Heat-bath dynamics of sequences of 5 letters with forbidden neighbours

Each site of an infinite chain holds one of a, b, c, d, e. There may be no string dd or ee. All allowed configurations have equal weight. At rate 1 each site is redrawn given all the others. Bound the generator's gap Δ in equilibrium.

All bounds are rounded outwards (lower ones down, upper ones up). The percentage width comes from the printed bounds, as does the percentage after “at least”, which is rounded down.

Minus the generator is H = Σhᵢ, with projectors hᵢ = 1 − (conditional average over site i). In each context, with a dot for that site, the odds of a:b:c:d:e are
1:1:1:1:1 in a·a a·b a·c b·a b·b b·c c·a c·b c·c
1:1:1:0:1 in a·d b·d c·d d·a d·b d·c d·d
1:1:1:1:0 in a·e b·e c·e e·a e·b e·c e·e
1:1:1:0:0 in d·e e·d
The moves connect all fillings of 2 or more sites, so only constants are invariant.

Path coupling gives Δ ≥ κ if a one-site difference between two copies always heals faster, by κ, than it spreads. The same update rule extends to forbidden configurations, so the copies may pass through those. The difference heals at rate 1, and spreads at the total variation by which it shifts a neighbour's law. When the site beyond is a, b, c, d, e, that is:
difference | either side | worst total
a/b | 0, 0, 0, 0, 0 | 0
a/c | 0, 0, 0, 0, 0 | 0
a/d | 1/5, 1/5, 1/5, 0, 1/4 | 1/2
a/e | 1/5, 1/5, 1/5, 1/4, 0 | 1/2
b/c | 0, 0, 0, 0, 0 | 0
b/d | 1/5, 1/5, 1/5, 0, 1/4 | 1/2
b/e | 1/5, 1/5, 1/5, 1/4, 0 | 1/2
c/d | 1/5, 1/5, 1/5, 0, 1/4 | 1/2
c/e | 1/5, 1/5, 1/5, 1/4, 0 | 1/2
d/e | 1/4, 1/4, 1/4, 1/4, 1/4 | 1/2
So κ = 1 − 1/2 = 1/2.

H² is H plus anticommutators, and only nearby ones can be negative. They obey {hᵢ,hⱼ} ≥ −c(hᵢ + hⱼ), with c the largest canonical correlation below 1 between the two sites, given the rest. The leading cases, one for each nonzero value:
context | joint weights | c²
a··a | [[1,1,1,1,1], [1,1,1,1,1], [1,1,1,1,1], [1,1,1,0,1], [1,1,1,1,0]] | (400x − 9)(16x − 1) = 0, x = 1/16
a··d | [[1,1,1,0,1], [1,1,1,0,1], [1,1,1,0,1], [1,1,1,0,1], [1,1,1,0,0]] | 1/20
So c ≤ 1/4: H² ≥ (1 − 2c)H gives Δ ≥ 1/2.

The transfer matrix on a, b, c, d, e is [[1,1,1,1,1], [1,1,1,1,1], [1,1,1,1,1], [1,1,1,0,1], [1,1,1,1,0]]. From (x + 1)x²(x² − 4x − 3) = 0 its top eigenvalue is 2 + √7, with eigenvector (1, 1, 1, 0.8229, 0.8229). Unrounded, these give P(a) = 0.22966, P(b) = 0.22966, P(c) = 0.22966, P(d) = 0.15551, P(e) = 0.15551.

Upper bounds. A test function Σₓe^(ikx)uₓ gives Δ ≤ f/S, its Dirichlet form over its variance, per site. Below, [w] is 1 where the string w occurs and 0 elsewhere. For u = [de] at k = π, f sums probability × rate × |change|² over one direction of each move that contributes: (d→a)e 0.03347 × 1/4 × 1; (d→b)e 0.03347 × 1/4 × 1; (d→c)e 0.03347 × 1/4 × 1; d(e→a) 0.03347 × 1/4 × 1; d(e→b) 0.03347 × 1/4 × 1; d(e→c) 0.03347 × 1/4 × 1. S is the Fourier sum of the covariances at all distances, and both come from unrounded values. The best few distinct bounds from each length of string, with k the best multiple of π/2 or π/3 for each u:
u | mean | covariance at distance 0, 1, … | k | S | f | Δ ≤
[a] | 0.230 | 0.177, −0.00331, 0.000460 | π | 0.1846 | 0.1758 | 0.953
[d] | 0.156 | 0.131, −0.0242, 0.00464 | π | 0.1913 | 0.1214 | 0.635
[a] − [d] | 0.0742 | 0.380, −0.0374, 0.00648 | π | 0.470 | 0.365 | 0.777
[d] − [e] | 0 | 0.311, −0.0669, 0.0144 | π | 0.4816 | 0.2811 | 0.584
[ad] | 0.0407 | 0.0390, −0.00165, 0.000230 | π | 0.0429 | 0.0620 | 1.45
[de] | 0.0335 | 0.0324, −0.00112, 0.000430 | π | 0.0358 | 0.0502 | 1.41
Optimizing u on 2, 3, 4 sites (18, 84, 390 parameters, 0.5 s) gives Δ ≤ 0.584, 0.581, 0.581 at k = π.

Lower bounds. Let εₘ be the least nonzero level of m consecutive terms with the worst fixed boundary. Terms more than 1 apart commute, so their products are ≥ 0, and ‖h‖ ≤ 1. Squaring the block and adding its translates, as Knabe did, then gives Δ ≥ (mεₘ − 1)/(m − 1). Gosset and Mozgunov's weights j(m + 1 − j) on the terms give (25/18)(ε₃ − 3/10) at m = 3. A semidefinite program also finds a γ for which H² − γH splits into positive m-term pieces and positive distant products, so Δ ≥ γ.
m | largest matrix | εₘ ≥ | that boundary | Knabe | Gosset–Mozgunov | unknowns in the program | γ | seconds
2 | 23 | 3/4 | a…a | 1/2 | 1/2 | 180 | 0.500 | 0.1
3 | 107 | 0.6774 | a…a | 0.5161 | 0.524 | – | not run | 0.04

So 0.524 ≤ Δ ≤ 0.581, a width of 9.8% of the upper bound. The level ε₃ exceeds Δ by at least 16%.